Vibrational levels v = 0 to 8 of ⁷⁵As⁸⁰Se

The ²Π state of ⁷⁵As⁸⁰Se, not rotating and with electron spin ignored, is modelled in cm⁻¹ on the whole line by

H = −1.116 d²/dx² + V, V = 34560y² + 1500y³ − 1100y⁴ − 2600y⁵ + 1700y⁶, y = 1 − e⁻ˣ < 1.

Here x = 1.6(r − 2.177) for a bond length r in Å, and the reduced mass 38.669 u gives the kinetic coefficient K = 1.116. V was fitted to CCSD(T)/def2-TZVPP energies from 1.96 to 2.45 Å (rms error 0.6 cm⁻¹ about its unrounded minimum) and made to keep a single well outside that range; the rounded numbers define H.

Enclose the eigenvalues E₀ < … < E₈. Could a single Morse curve have these 9 levels? All claims are about this model, not about experiment.

Bounds, including derived ones and any figure marked "at least", are rounded outwards (lower ones down, upper ones up). Unless stated otherwise, widths and differences come from the printed numbers.

A lower bound on E₈ from a trial function needs one on E₉ first. The Morse curve M = 34000(y + 0.0006)² − 1 lies under V, since V − M ≈ 0.9878 − 40.8y + 560y² + 1500y³ − 1100y⁴ − 2600y⁵ + 1700y⁶ is never negative for y ≤ 1 (Sturm's theorem). Its levels, 389.8181(v + ½) − 1.116(v + ½)² − 1, are lower bounds by the min–max principle: E₀ ≥ 193.6, E₁ ≥ 581.2, E₂ ≥ 966.5, E₃ ≥ 1349.6, E₄ ≥ 1730.5, E₅ ≥ 2109.2, E₆ ≥ 2485.6, E₇ ≥ 2859.8, E₈ ≥ 3231.8 and E₉ ≥ 3601.5.

As trial functions take φ_v = exp(−(175.5 − v)x − 175.8e⁻ˣ) L_v^(351 − 2v)(351.6e⁻ˣ), with L a Laguerre polynomial. They are the eigenfunctions of a Morse curve close to 34491(y + 0.00114)², and their mean energies ε and variances σ² are rational. Kato's inequalities, ε − σ²/(β − ε) ≤ E_v ≤ ε + σ²/(ε − α) for E_(v−1) ≤ α < ε < β ≤ E_(v+1), pass each level's best bound so far to its neighbour. Going down, the first step is 3258.9844 − 47.801/(3601.5 − 3258.9844) for E₈. Going up from E₀ ≤ 196.128, the first step is 586.6869 + 29.65/390.5589 for E₁.

v | ε | σ² | lower | upper
0 | 196.1276 | 12.69 | 196.095 | 196.128
1 | 586.6869 | 29.65 | 586.610 | 586.763
2 | 975.0509 | 33.65 | 974.963 | 975.138
3 | 1361.2167 | 30.54 | 1361.137 | 1361.296
4 | 1745.1819 | 25.15 | 1745.115 | 1745.248
5 | 2126.9437 | 21.43 | 2126.887 | 2127.000
6 | 2506.4998 | 22.48 | 2506.440 | 2506.559
7 | 2883.8475 | 30.69 | 2883.765 | 2883.929
8 | 3258.9844 | 47.801 | 3258.844 | 3259.112

Lehmann's method uses all functions at once: if (H − λ)(H − 3601.5) is negative on a j-dimensional space, at least j levels lie between λ and 3601.5, and as at most 9 lie below that, E_(9−j) > λ. Take exp(−(167.5 + k)x − 175.8e⁻ˣ) for k = 0, …, N − 1, which span φ₀ to φ₈ at N = 9. With Ritz values from above, the widths for some of the levels, in parts per million of the fundamental (390.6 cm⁻¹), are as follows. The first row is the table above, and the others are taken before rounding. Only the first row's time includes optimizing the exponents.

functions | E₀ | E₁ | E₄ | E₆ | E₇ | E₈ | time
one each | 84 | 390 | 340 | 300 | 420 | 690 | 0.96 s
N = 9 | <0.001 | <0.001 | 0.26 | 35 | 77 | 270 | 10 ms
N = 13 | <0.001 | <0.001 | <0.001 | <0.001 | 0.0030 | 0.94 | 10 ms
N = 17 | <0.001 | <0.001 | <0.001 | <0.001 | <0.001 | <0.001 | 20 ms

For v = 2, 3, 4 and 5, ε is provably below E_v (by up to 0.0072), so the mean alone would have been a false upper bound. The best of these enclosures for ⁷⁵As⁸⁰Se, rounded outwards, are:

v | E_v | E_v − 2E_(v−1) + E_(v−2)
0 | [196.09583, 196.09584] | –
1 | [586.67560, 586.67561] | –
2 | [975.05206, 975.05207] | [−2.20333, −2.20329]
3 | [1361.22374, 1361.22375] | [−2.20480, −2.20476]
4 | [1745.18907, 1745.18908] | [−2.20637, −2.20633]
5 | [2126.94649, 2126.94650] | [−2.20793, −2.20789]
6 | [2506.49435, 2506.49436] | [−2.20958, −2.20954]
7 | [2883.83100, 2883.83101] | [−2.21123, −2.21119]
8 | [3258.95471, 3258.95472] | [−2.21296, −2.21292]

A Morse spectrum has equal second differences, so these levels are not one. Extrapolating it from the lowest three gives 28E₂ − 48E₁ + 21E₀ for v = 8. That lies in [3259.04083, 3259.04180], and is too high by at least 0.086 cm⁻¹.

Gaps and ratios use the printed bounds unless stated. Intermediate decimals and uncertified values are each rounded from full precision.